Three lower bounds compared for a well between two plateaus

A particle on the line has H = −d²/dx² + V with V = 9 tanh⁴x − 9 tanh³x + 12 tanh²x (ħ²/2m = 1). E₀ is its lowest energy. Bound E₀ by a solvable potential, by a factorization and by Temple's inequality.

Bounds are rounded outwards (lower ones down, upper ones up), and energy variances are rounded up. Gaps, percentages and ratios of misses come from the rounded numbers as printed.

Put t = tanh x ∈ (−1, 1), so that t′ = 1 − t² and V = 9t⁴ − 9t³ + 12t², which tends to 30 on the left and 12 on the right.

The Rosen–Morse potential V₀ = 12t² − 6t/5 has levels eₙ = 12 − (3 − n)² − (9/25)/(3 − n)² while 3 − n > √15/5, and a continuum from 54/5. Since
  V − V₀ + 1/5 = 9t⁴ − 9t³ + 6t/5 + 1/5 = (t + 1/5)²[9(t − 7/10)² + 171/1450] + (441/2900)(t − 37/105)² ≥ 0
min–max gives E₀ ≥ 74/25 − 1/5 = 69/25.

For real W(x), integrating ‖ψ′ + Wψ‖² by parts gives H = A†A + U, with A = d/dx + W and U = V + W′ − W². As A†A ≥ 0, E₀ ≥ inf U, and a number lies under U if the difference can be written with no negative term. With W = kt² + bt + a, U = (9 − k²)t⁴ − (2bk + 2k + 9)t³ + (−2ak − b² − b + 12)t² + (2k − 2ab)t + b − a², and inf U is largest near a = −0.281, b = 3.21 and k = −0.701. For W = −4t²/5 + 16t/5 − 3/10,
  W′ = 8t³/5 − 16t²/5 − 8t/5 + 16/5 and W² = 16t⁴/25 − 128t³/25 + 268t²/25 − 48t/25 + 9/100
  U = 209t⁴/25 − 57t³/25 − 48t²/25 + 8t/25 + 311/100
  U − 59/20 = (209/25)(t² − 3t/22 − 1/8)² + (4/275)(t + 77/64)² + 213/25600 ≥ 0
so E₀ ≥ 59/20 = 2.95.

Let E₁ be the bottom of the rest of the spectrum. The Rosen–Morse potential V₀ = 130t²/9 − 20t/9 has levels eₙ = 130/9 − (10/3 − n)² − (100/81)/(10/3 − n)² while 10/3 − n > √10/3, and a continuum from 110/9. Since
  V − V₀ + 4/5 = 9t⁴ − 9t³ − 22t²/9 + 20t/9 + 4/5 = 9(t² − t/2 − 1/4)² + (1 − t)(7t/36 + 2/9) + 11/720 ≥ 0
min–max gives E₁ ≥ 3869/441 − 4/5 = 17581/2205 > 23/3. If E₁ ≥ ρ, then (H − E₀)(H − ρ) ≥ 0, so a state of mean energy η < ρ and variance σ² gives Temple's bounds η − σ²/(ρ − η) ≤ E₀ ≤ η.

For ψ = (1 − 2t/3)φ with φ = e^x·sech³x, (H − 3)ψ = (−6t⁵ + 15t⁴ − 11t³/3 − 16t²/3 + 4t/3 + 1/3)φ. Averaging over the normalized φ², (n + 6)⟨tⁿ⁺¹⟩ = n⟨tⁿ⁻¹⟩ + 2⟨tⁿ⟩, so ⟨t⟩ = 1/3, ⟨t²⟩ = 5/21, ⟨t³⟩ = 1/7, ⟨t⁴⟩ = 1/9, ⟨t⁵⟩ = 5/63, ⟨t⁶⟩ = 5/77, ⟨t⁷⟩ = 5/99, ⟨t⁸⟩ = 5/117, ⟨t⁹⟩ = 5/143 and ⟨t¹⁰⟩ = 1/33. Then
  ‖ψ‖² = ⟨4t²/9 − 4t/3 + 1⟩ = 20/189 − 4/9 + 1 = 125/189
  (ψ, (H − 3)ψ) = ⟨4t⁶ − 16t⁵ + 157t⁴/9 − t³/9 − 56t²/9 + 10t/9 + 1/3⟩ = 20/77 − 80/63 + 157/81 − 1/63 − 40/27 + 10/27 + 1/3 = 839/6237
  ‖(H − 3)ψ‖² = ⟨36t¹⁰ − 180t⁹ + 269t⁸ − 46t⁷ − 1463t⁶/9 + 676t⁵/9 + 86t⁴/3 − 50t³/3 − 16t²/9 + 8t/9 + 1/9⟩ = 12/11 − 900/143 + 1345/117 − 230/99 − 95/9 + 3380/567 + 86/27 − 50/21 − 80/189 + 8/27 + 1/9 = 1021/6237
so η = 3 + (839/6237)/(125/189) = 13214/4125 and σ² = (1021/6237)/(125/189) − (839/4125)² < 0.207. Thus E₀ ≥ 13214/4125 − 0.207/(23/3 − 13214/4125) > 3.157.

So 3.157 ≤ E₀ ≤ 3.204, a gap of 1.5% of the zero-point energy. Numerically (uncertified) E₀ ≈ 3.1910. On the same scale the lower bounds 2.760, 2.950 and 3.157 miss it by 14%, 7.6% and 1.1%, and the upper by 0.41%. Here Temple's inequality comes 0.241/0.034 ≈ 7.1 times closer than the factorization.